The saturation field of a Heisenberg magnet on an infinite decorated chain of four sites per cell

Site i has spin sᵢ and spin vector Sᵢ (ħ = 1). H is the sum of h over all shifts of the site numbers by multiples of 4. When −BΣᵢ Sᵢᶻ is added, the fully polarized state is a ground state exactly when B ≥ B*. Enclose B* for
  (a) h = 3S₁·S₂ + S₁·S₃ + 3S₂·S₃ + 3S₂·S₄ + S₃·S₅ + 4S₄·S₅ + 4S₄·S₆ + 4S₄·S₈, with spin 1 on sites 1, 3 and 4; 1/2 on site 2
  (b) h = 3S₁·S₂ + S₁·S₃ + S₂·S₃ + 4S₂·S₄ + 4S₃·S₅ + S₄·S₅ + 4S₄·S₆ + 3S₄·S₈, with all spins 1/2
  (c) h = 2S₁·S₂ + S₁·S₃ + 2S₂·S₃ + S₂·S₄ + 2S₃·S₅ + S₄·S₅ + S₄·S₆ + 3S₄·S₈, with spin 2 on sites 1 and 4; 3/2 on sites 2 and 3
  (d) h = S₁·S₂ + S₁·S₃ + S₂·S₃ + 2S₂·S₄ + S₃·S₅ + 2S₄·S₅ + 3S₄·S₆ + S₄·S₈, with spin 1 on sites 1, 3 and 4; 3/2 on site 2

Bounds are rounded outwards (lower ones down, upper ones up). Percentages come from the rounded numbers as printed.

(a) Put nᵢ = sᵢ − Sᵢᶻ ≥ 0 and let J be the couplings. Counted from the polarized state, the energy is Σ Jnᵢnⱼ + Σ (B − Σⱼ Jsⱼ)nᵢ plus the transverse exchange. With |A|² = A†A, that exchange is the cross part of W/2, where
  W = |S₁⁺ + S₃⁺|² + 3|S₂⁺ + S₃⁺|² + |S₃⁺ + S₅⁺|² + (3/4)|S₄⁺ + 4S₅⁺|² + |S₄⁺ + S₈⁺|² + (1/3)|S₄⁺ + 3S₅⁺ + 3S₆⁺|² + 3|S₄⁺ + S₆⁺ + S₈⁺|² + translates.
The rest of W is Σ κᵢSᵢ⁻Sᵢ⁺, and Sᵢ⁻Sᵢ⁺ = nᵢ(2sᵢ + 1 − nᵢ) ≤ 2sᵢnᵢ. Both W and Σ Jnᵢnⱼ are nonnegative and can be dropped. So no number of flips lowers the energy once B ≥ Σⱼ Jsⱼ + κᵢsᵢ at every site:
site | Σⱼ Jsⱼ | κᵢ | field
1 | 15/2 | 1 + 1 + 12 + 3 = 17 | 49/2
2 | 13 | 3 + 3 + 3 = 9 | 35/2
3 | 7/2 | 1 + 3 + 1 = 5 | 17/2
4 | 31/2 | 3/4 + 1 + 1 + 1/3 + 3 + 3 = 109/12 | 295/12
So B* ≤ 295/12.

One magnon, made by Σ uᵢSᵢ⁻, lowers the energy if B < Σ Jsᵢsⱼ(uᵢ − uⱼ)²/Σ sᵢuᵢ². With u = (1, 0, 0, 4), changing sign from cell to cell,
  B* ≥ [(7/2)·1² + (7/2)·4² + 4·5² + 4·8²]/[1² + 4²] = 831/34 ≥ 24.4411.

Hence 24.4411 ≤ B* ≤ 24.5834, a gap of 0.58% of the lower bound.

(b) Now
  W = 2|S₁⁺ + S₂⁺|² + 4|S₃⁺ + S₅⁺|² + (1/4)|S₄⁺ + 4S₅⁺|² + |S₁⁺ + S₂⁺ + S₃⁺|² + 2|S₄⁺ + S₆⁺ + S₈⁺|² + |S₄⁺ + 2S₆⁺ + S₈⁺|² + translates.
It is enough that B reach these fields:
site | Σⱼ Jsⱼ | κᵢ | field
1 | 9/2 | 2 + 4 + 4 + 1 = 11 | 10
2 | 6 | 2 + 1 + 2 + 4 = 9 | 21/2
3 | 3 | 4 + 1 = 5 | 11/2
4 | 15/2 | 1/4 + 2 + 2 + 1 + 1 = 25/4 | 85/8
So B* ≤ 85/8.

With u = (1, 0, 0, 8), changing sign from cell to cell,
  B* ≥ [2·1² + 2·8² + (1/4)·9² + (3/4)·16²]/[(1/2)·1² + (1/2)·8²] = 1369/130 ≥ 10.5307.

Hence 10.5307 ≤ B* ≤ 10.625, a gap of 0.90% of the lower bound.

(c) Now
  W = |S₁⁺ + S₂⁺|² + |S₂⁺ + S₃⁺|² + 2|S₃⁺ + S₅⁺|² + (1/4)|S₄⁺ + 4S₅⁺|² + 2|S₄⁺ + S₈⁺|² + |S₁⁺ + S₂⁺ + S₃⁺|² + |S₄⁺ + S₆⁺ + S₈⁺|² + translates.
It is enough that B reach these fields:
site | Σⱼ Jsⱼ | κᵢ | field
1 | 19/2 | 1 + 2 + 4 + 1 = 8 | 51/2
2 | 11 | 1 + 1 + 1 + 1 = 4 | 17
3 | 9 | 1 + 2 + 1 = 4 | 15
4 | 17 | 1/4 + 2 + 2 + 1 + 1 = 25/4 | 59/2
So B* ≤ 59/2.

With u = (1, 0, 0, 8), changing sign from cell to cell,
  B* ≥ [15·1² + 6·8² + 4·9² + 12·16²]/[2·1² + 2·8²] = 759/26 ≥ 29.1923.

Hence 29.1923 ≤ B* ≤ 29.5, a gap of 1.1% of the lower bound.

(d) Now
  W = |S₁⁺ + S₃⁺|² + (1/4)|S₂⁺ + 4S₃⁺|² + |S₃⁺ + S₅⁺|² + (13/56)|S₄⁺ + 4S₅⁺|² + (6/7)|S₄⁺ + S₅⁺ + S₆⁺|² + (1/42)|3S₄⁺ + 3S₅⁺ + 2S₆⁺|² + |S₄⁺ + 2S₆⁺ + S₈⁺|² + translates.
It is enough that B reach these fields:
site | Σⱼ Jsⱼ | κᵢ | field
1 | 11/2 | 1 + 1 + 26/7 + 6/7 + 3/14 = 95/14 | 86/7
2 | 7 | 1/4 + 6/7 + 2/21 + 4 = 437/84 | 829/56
3 | 7/2 | 1 + 4 + 1 = 6 | 19/2
4 | 23/2 | 13/56 + 6/7 + 3/14 + 1 + 1 = 185/56 | 829/56
So B* ≤ 829/56.

With u = (−1, −5, 1, 8) in every cell,
  B* ≥ [(3/2)·4² + 2·2² + (3/2)·6² + (15/2)·13² + 2·9²]/[2·1² + (3/2)·5² + 8²] = 3031/207 ≥ 14.6425.

Hence 14.6425 ≤ B* ≤ 14.8036, a gap of 1.1% of the lower bound.